The third electron miniband of a GaAs/AlGaAs superlattice with five layers in 11.8 nm

At zero in-plane momentum, an electron's envelope u(z) has H = −(d/dz) p (d/dz) + V, with p = (38.1/m) meV nm² for a relative mass m. These model layers repeat without end:

layer | material | d (nm) | V (meV) | m
1 | Al0.4Ga0.6As | 1.5 | 330 | 0.1
2 | GaAs | 4 | 0 | 0.067
3 | Al0.1Ga0.9As | 3 | 85 | 0.075
4 | Al0.4Ga0.6As | 0.8 | 330 | 0.1
5 | GaAs | 2.5 | 0 | 0.067

Enclose miniband 3 for all Bloch vectors, in meV.

All bounds are rounded outwards (lower ones down, upper ones up). Widths, gaps and percentages come from the printed bounds.

A free (Neumann) cut lets u jump, so it can only lower the levels. A hard (Dirichlet) one forces u = 0, and can only raise them. Neither leaves any dependence on the Bloch vector. Cutting all five interfaces leaves boxes with levels V + p(jπ/d)², from j = 0 if free and j = 1 if hard. Here p ≈ 381.0, 568.66, 508.0, 381.0, 568.66 and pπ²/d² ≈ 1671, 350.8, 557.1, 5875, 898.0. Rounded outwards, the free levels start 0, 0, 85, 330 and the hard ones 351, 643, 898, 1404.

Cutting through the middles of layers 1 and 4 leaves two wells.

between layers | lowest free levels ≥ | lowest hard levels ≤
1 and 4 | 60.3, 196.8, 430.4 | 98.9, 348.0, 711.6
4 and 1 | 91.1, 600.4 | 353.6, 1488.6

Sorted, these put miniband 3 in [196.8, 353.6] and miniband 4 above 430.4, which proves a gap between them.

Each level is certified by a count. A layer's solution with end values u and w gives ⟨H − E⟩ = a(u² + w²) − 2buw, where q = √(|E − V|/p), a = pq cot qd and b = pq/sin qd (hyperbolic if E < V). Adding these forms gives an exact Schur complement, a cyclic matrix in which neighbouring interfaces couple by −b (the last by +b if u is antiperiodic). So the levels below E number Σ ⌊qd/π⌋, over layers with E > V, plus that matrix's negative pivots (Wittrick–Williams).

By Floquet theory the bottom of miniband 3 is the third periodic level. At E = 261.3, with p and q unrounded in the later columns:

layer | E − V | q | qd | a | b
1 | −68.7 | 0.4246 | 0.637 | 287.46 | 237.60
2 | 261.3 | 0.6779 | 2.711 | −840.23 | 924.43
3 | 176.3 | 0.5891 | 1.767 | −59.58 | 305.14
4 | −68.7 | 0.4246 | 0.340 | 494.43 | 467.21
5 | 261.3 | 0.6779 | 1.695 | −48.00 | 388.45

From the interface before layer 1, the diagonal is 239.46, −552.77, −899.81, 434.85, 446.43 and the corner entry −388.45. These rounded entries have pivots 239, −789, 184, −71.3, 12.5, of the same signs as the exact ones, so the count is 0 + 2 = 2 and the bottom is above 261.3.

The top of miniband 3 is the third antiperiodic level. At E = 349.5:

layer | E − V | q | qd | a | b
1 | 19.5 | 0.2262 | 0.339 | 244.174 | 258.941
2 | 349.5 | 0.7840 | 3.136 | −77945.337 | 77946.612
3 | 264.5 | 0.7216 | 2.165 | −247.522 | 442.304
4 | 19.5 | 0.2262 | 0.181 | 471.039 | 478.860
5 | 349.5 | 0.7840 | 1.960 | −182.796 | 481.830

From the interface before layer 1, the diagonal is 61.378, −77701.163, −78192.859, 223.517, 288.243 and the corner entry 481.830. These rounded entries have pivots 61.4, −78794, −1084, 404, −0.62, of the same signs as the exact ones, so the count is 0 + 3 = 3 and the top is below 349.5.

Bisecting on the same count gives the levels for each choice of cut:

cut at | bottom ≥ | top ≤ | excess over the last row's width | time
every interface | 85 | 898 | 823% | –
every barrier | 196.8 | 353.6 | 78% | 0.4 s
middle of layer 1 only | 257.8 | 349.6 | 4.2% | 82 ms on average
middle of layer 2 only | 189 | 451 | 197% | –
middle of layer 3 only | 261 | 455 | 120% | –
middle of layer 4 only | 224 | 350 | 43% | –
middle of layer 5 only | 191 | 477 | 225% | –
no cut | 261.36 | 349.49 | – | 61 ms

The free cut in layer 4 loses about 37 at the bottom. Adding γu² just after it and subtracting γu² just before it changes nothing in the uncut crystal, but makes the bound 255.99 at γ = −280, 261.36 at γ = −570 and 257.03 at γ = −1100 meV nm. These γ are chosen from the uncut crystal's edge state, as about half, once and twice its p(du/dz)/u ≈ −569 there.

With no cut, the bottom is also at most 261.37 and the top at least 349.48, so the width lies in [88.11, 88.13]. Miniband 2 ends in [186.23, 186.24], so the gap below lies in [75.12, 75.14]. Miniband 4 starts in [477.16, 477.17], so the gap above lies in [127.67, 127.69].